Casimir bounds for a Heisenberg magnet on a graph of five sites and six bonds

Site i has spin sᵢ and spin vector Sᵢ (ħ = 1). Enclose the lowest eigenvalue E₀ of
  (a) H = S₁·S₂ + S₁·S₃ + S₂·S₃ + S₂·S₄ + S₃·S₄ + S₃·S₅, with all spins 3/2
  (b) H = S₁·S₂ + S₁·S₃ + S₂·S₃ + S₂·S₄ + S₃·S₄ + S₃·S₅, with spin 1 on sites 1 and 4; 1/2 on sites 2, 3 and 5
  (c) H = 3S₁·S₂ + 3S₁·S₃ + 2S₂·S₃ + 3S₂·S₄ + 3S₃·S₄ + S₃·S₅, with all spins 1/2

(a) Giving each term its own lowest eigenvalue, E₀ ≥ −45/2. Larger blocks can do better, and the addition of angular momenta solves some of them.

If the spins of two groups of sites add up to p ≥ q, the scalar product of their spin vectors is at least −q(p + 1). Allowing stars (a site with some of its neighbours), write H as the sum of the left sides in
  S₂·(S₁ + S₄) ≥ −(3/2)·4 = −6
  S₃·(S₁ + S₂ + S₄ + S₅) ≥ −(3/2)·7 = −21/2
So E₀ ≥ −33/2 = −16.5.

Over all pairs of a group with total spin S, Σ Sᵢ·Sⱼ = [S(S+1) − Σ sᵢ(sᵢ+1)]/2. Allowing fully connected groups, write H as the sum of the left sides in
  (1/2)S₃·S₅ ≥ −(1/2)·(3/2)·(5/2) = −15/8
  (1/2)S₂·(S₁ + S₄) ≥ −(1/2)·(3/2)·4 = −3
  (1/2)S₃·(S₁ + S₄ + S₅) ≥ −(1/2)·(3/2)·(11/2) = −33/8
  (1/2)[S₁·S₂ + S₁·S₃ + S₂·S₃] ≥ (1/2)(3/4 − 3·(15/4))/2 = −21/8
  (1/2)[S₂·S₃ + S₂·S₄ + S₃·S₄] ≥ −21/8
The shared terms add up: 1/2 + 1/2 = 1 for S₃·S₅, S₁·S₂, S₂·S₄, S₁·S₃, S₃·S₄, S₂·S₃. So E₀ ≥ −57/4 = −14.25. Allowing bipartite blocks (two groups with every bond between them) gains nothing.

For an upper bound, take the state with
  S₁ + S₄ + S₅ (spin 9/2) and S₂ + S₃ (spin 3) coupled to spin 3/2 up, with scalar product −33/2 and ⟨S₁ᶻ⟩ = ⟨S₄ᶻ⟩ = ⟨S₅ᶻ⟩ = 11/10, ⟨S₂ᶻ⟩ = ⟨S₃ᶻ⟩ = −9/10
In a group of sites at its largest spin p, Sᵢ acts as sᵢ/p times the group's spin, and an inner bond gives sᵢsⱼ. The moments follow from a rule: if spins p and q are coupled to total spin S with Sᶻ = S, the first has the mean z component [S(S+1) + p(p+1) − q(q+1)]/(2S + 2). This gives ⟨H⟩ = −11/4 − 11/4 + 9/4 − 11/4 − 11/4 − 11/4 = −23/2 = −11.5.

Hence −14.25 ≤ E₀ ≤ −11.5, a gap of 24% of the trial energy's depth below the spectrum's mean (at 0). Numerically (uncertified) E₀ ≈ −12.0000, so the lower bound has 82% of the slack.

(b) Term by term, E₀ ≥ −11/2.

Allowing stars, write H as the sum of the left sides in
  S₂·(S₁ + S₄) ≥ −(1/2)·3 = −3/2
  S₃·(S₁ + S₂ + S₄ + S₅) ≥ −(1/2)·4 = −2
So E₀ ≥ −7/2 = −3.5. Allowing fully connected groups gains nothing. Allowing bipartite blocks gains nothing.

For an upper bound, take the state with
  S₁ + S₄ + S₅ (spin 5/2) and S₂ + S₃ (spin 1) coupled to spin 3/2 up, with scalar product −7/2 and ⟨S₁ᶻ⟩ = ⟨S₄ᶻ⟩ = 21/25, ⟨S₂ᶻ⟩ = ⟨S₃ᶻ⟩ = −3/10, ⟨S₅ᶻ⟩ = 21/50
This gives ⟨H⟩ = −7/10 − 7/10 + 1/4 − 7/10 − 7/10 − 7/20 = −29/10 = −2.9.

Hence −3.5 ≤ E₀ ≤ −2.9, a gap of 21% of the trial energy's depth below the spectrum's mean (at 0). Numerically E₀ ≈ −3.0000, so the lower bound has 83% of the slack.

(c) Term by term, E₀ ≥ −45/4.

Allowing stars, write H as the sum of the left sides in
  3S₂·(S₁ + S₄) ≥ −3·(1/2)·2 = −3
  S₃·(S₁ + S₄) ≥ −(1/2)·2 = −1
  S₃·(S₁ + S₂ + S₄) ≥ −(1/2)·(5/2) = −5/4
  S₃·(S₁ + S₂ + S₄ + S₅) ≥ −3/2
Here 1 + 1 + 1 = 3 for S₁·S₃, S₃·S₄; 1 + 1 = 2 for S₂·S₃. So E₀ ≥ −27/4 = −6.75.

Allowing fully connected groups, write H as the sum of the left sides in
  S₂·(S₁ + S₄) ≥ −1
  S₃·(S₁ + S₄ + S₅) ≥ −5/4
  2S₄·(S₂ + S₃) ≥ −2·(1/2)·2 = −2
  2[S₁·S₂ + S₁·S₃ + S₂·S₃] ≥ 2(3/4 − 3·(3/4))/2 = −3/2
Here 1 + 2 = 3 for S₁·S₂, S₂·S₄, S₁·S₃, S₃·S₄. So E₀ ≥ −23/4 = −5.75. Allowing bipartite blocks gains nothing.

For an upper bound, take the state with
  S₁ + S₄ (spin 1) and S₂ + S₃ (spin 1) coupled to spin 0, with scalar product −2
  S₅ᶻ = 1/2
A bond between separate factors of the state gives ⟨Sᵢᶻ⟩⟨Sⱼᶻ⟩. This gives ⟨H⟩ = 3·(−1/2) + 3·(−1/2) + 2·(1/4) + 3·(−1/2) + 3·(−1/2) = −11/2 = −5.5.

Hence −5.75 ≤ E₀ ≤ −5.5, a gap of 4.5% of the trial energy's depth below the spectrum's mean (at 0). Numerically E₀ ≈ −5.5659, so the lower bound has 74% of the slack.